Bounds on the magnetization of the Hubbard model on the chain of linked pentagons at n = 1

Spin-½ electrons move on an infinite one-dimensional lattice with sites A, B, C, D and E in each cell. Each cell's bonds, with the far end's cell offset in brackets, are of four types:
  α (in pentagons): A–B, C–D
  β (in pentagons): A–E, D–E
  γ (in pentagons): B–C
  δ (links): D–A(1)
Coordination numbers are 3 for A and D, and 2 for B, C and E.

  H = −Σ_bonds t T_ij + Σ_sites U d_i,

with T_ij = Σ_σ (c†_iσ c_jσ + h.c.), n_i = n_i↑ + n_i↓ and d_i = n_i↑ n_i↓. Here t = 1 and U = 6. There is n = 1 electron per site. Let m be twice the total Sᶻ per site, and e(m) the lowest energy per site at that m. How large can m be in a ground state, with and without a field term −b m?

Bounds are rounded outwards (lower ones down, upper ones up), and the lines' intercepts down; a tiny safety margin can shift even round values. Percentages come from the printed numbers, and the percentage of saturation is rounded up.

Lower bounds come from Anderson's argument. In a symmetry-averaged state equivalent terms have equal means, so one cell of H − μ Σ n_i − 2bSᶻ has the same mean as any cluster operator h with the same total coefficient for each type of term. That mean is at least the lowest level of h over all particle numbers, or the sum of these if several clusters share h. The equivalent sites are A ~ D and B ~ C. The coefficients are optimized on the sites C0 D0 E0 A1 (I) and A0 B0 C0 D0 (II), and then on D0 A1 B1 C1 D1 E1 A2, in 2 s a point. Sites are named by position, so B1 is site B of cell 1. Upper bounds are from matrix-product states of bond dimension up to 56. The gap between the two is given relative to the energy 0.4516 that the lowest trial state gains over uncorrelated sites, filled at random so as to minimize just the on-site terms. These have energy 0.

At m = 1/5, with sites numbered from 1 as listed, the coefficients on four sites, at μ = 3 and b = 0.28, round to
  h on I = −1.14 T_12 − 2 T_23 − T_24 + 12 d_2 − 0.17 d_4 + 1.16 d_1 + 6 d_3 − 6 n_2 + 0.08 n_4 − 0.59 n_1 − 3 n_3 − 0.92 Sᶻ_2 + 0.03 Sᶻ_4 − 0.01 Sᶻ_1 − 0.56 Sᶻ_3.
  h on II = −0.86(T_12 + T_34)/2 − T_23 + 0.17(d_1 + d_4)/2 + 10.84(d_2 + d_3)/2 − 0.08(n_1 + n_4)/2 − 5.41(n_2 + n_3)/2 − 0.23(Sᶻ_1 + Sᶻ_4)/2 − 1.11(Sᶻ_2 + Sᶻ_3)/2.
With 0, 1, 2, … electrons the lowest levels are about 0.00, −7.68, −11.03, −11.717, −11.725, −11.728, −11.06, −7.71, −0.03 on I; 0.00, −4.03, −6.21, −6.440, −6.473, −6.434, −6.20, −4.01, 0.03 on II. The proved minima give e ≥ [−11.7281 − 6.4734 + 3 × 5 + 0.28]/5 = −0.5843. A separate certificate, not shown, has less rounded coefficients, and its own minima over all particle numbers give −0.5830.

At m = 13/15, the coefficients on four sites, at μ = 3 and b = 0.96, round to
  h on I = −1.31 T_12 − 2 T_23 − T_24 + 12.22 d_2 − 0.4 d_4 + 4.15 d_1 + 6 d_3 − 6.11 n_2 + 0.2 n_4 − 2.08 n_1 − 3 n_3 − 2.73 Sᶻ_2 − 0.75 Sᶻ_4 − 1.34 Sᶻ_1 − 1.92 Sᶻ_3.
  h on II = −0.69(T_12 + T_34)/2 − T_23 + 0.18(d_1 + d_4)/2 + 7.85(d_2 + d_3)/2 − 0.09(n_1 + n_4)/2 − 3.92(n_2 + n_3)/2 − 0.36(Sᶻ_1 + Sᶻ_4)/2 − 2.5(Sᶻ_2 + Sᶻ_3)/2.
The levels are about 0.00, −8.72, −12.11, −14.356, −14.360, −14.356, −12.12, −8.73, −0.01 on I; 0.00, −3.62, −5.28, −5.38, −5.440, −5.38, −5.28, −3.61, 0.01 on II. The proved minima give e ≥ [−14.3601 − 5.4401 + 3 × 5 + 0.96 × 13/3]/5 ≥ −0.1281. A separate certificate with less rounded coefficients gives −0.1275.

The table's other lower bounds, including all those on 7 sites, come from separate certificates that are not shown. Unless stated otherwise, what follows uses the better lower bound in each row. Full polarization is m = 1. Each certificate holds at every m, as a line of slope b below e(m).
m | lower bound, 4 sites | lower bound, 7 sites | upper bound | gap | the better bound's line
0 | −0.6140 | −0.4769 | −0.4516 | 5.6% | −0.4769
1/5 | −0.5830 | −0.4572 | −0.4312 | 5.8% | −0.505 + 0.239m
2/5 | −0.5092 | −0.3958 | −0.3709 | 5.5% | −0.5382 + 0.356m
3/5 | −0.3821 | −0.2988 | −0.2859 | 2.9% | −0.7176 + 0.698m
4/5 | −0.1911 | −0.1554 | −0.1483 | 1.6% | −0.7762 + 0.776m
13/15 | −0.1275 | −0.1036 | −0.0996 | 0.89% | −0.7762 + 0.776m
The fully polarized state is a single product state, with e(1) = 0 exactly.

Without a field, no line may lie above a trial energy at the ground state's m. Here the state with m = 0 reaches −0.4516, so m ≤ (−0.4516 + 0.5050)/0.239 ≤ 0.23. That is 23% of saturation at most. By convexity and spin reversal e(0) is the minimum, so full polarization costs at least 0.0000 + 0.4516 = 0.4516 and at most 0.0000 + 0.4769 = 0.4769 per site. To beat the state with m = 13/15, saturation needs b ≥ (0.0000 + 0.0996)/(2/15) ≥ 0.747.

In a field, m minimizes e − bm. A line a + sm and a trial value Φ of e − bm then require a + (s − b)m ≤ Φ.
  At b = 0.2 the state with m = 1/5 reaches −0.4712, so m ≤ (−0.4712 + 0.5382)/(0.356 − 0.2) ≤ 0.43.
  At b = 0.3 the state with m = 1/5 reaches −0.4912, so m ≥ (−0.4912 + 0.4769)/(0 − 0.3) ≥ 0.04 and m ≤ (−0.4912 + 0.7176)/(0.698 − 0.3) ≤ 0.57.
  At b = 0.5 the state with m = 3/5 reaches −0.5859, so m ≥ (−0.5859 + 0.5382)/(0.356 − 0.5) ≥ 0.33 and m ≤ (−0.5859 + 0.7176)/(0.698 − 0.5) ≤ 0.67.
  At b = 0.6 the state with m = 3/5 reaches −0.6459, so m ≥ (−0.6459 + 0.5382)/(0.356 − 0.6) ≥ 0.44 and m ≤ (−0.6459 + 0.7176)/(0.698 − 0.6) ≤ 0.74.

Convexity also brackets the field that holds a given m between chords (lower limits under 0.01 are left out):
  m = 1/5: b ≤ (−0.2859 + 0.4572)/0.4 ≤ 0.43
  m = 2/5: b ≥ (−0.3958 + 0.4312)/0.2 ≥ 0.17 and b ≤ (−0.2859 + 0.3958)/0.2 ≤ 0.55
  m = 3/5: b ≥ (−0.2988 + 0.3709)/0.2 ≥ 0.36 and b ≤ (−0.0996 + 0.2988)/(4/15) ≤ 0.75
  m = 4/5: b ≥ (−0.1554 + 0.2859)/0.2 ≥ 0.65 and b ≤ (0.0000 + 0.1554)/0.2 ≤ 0.78
  m = 13/15: b ≥ (−0.1036 + 0.2859)/(4/15) ≥ 0.68 and b ≤ (0.0000 + 0.1036)/(2/15) ≤ 0.78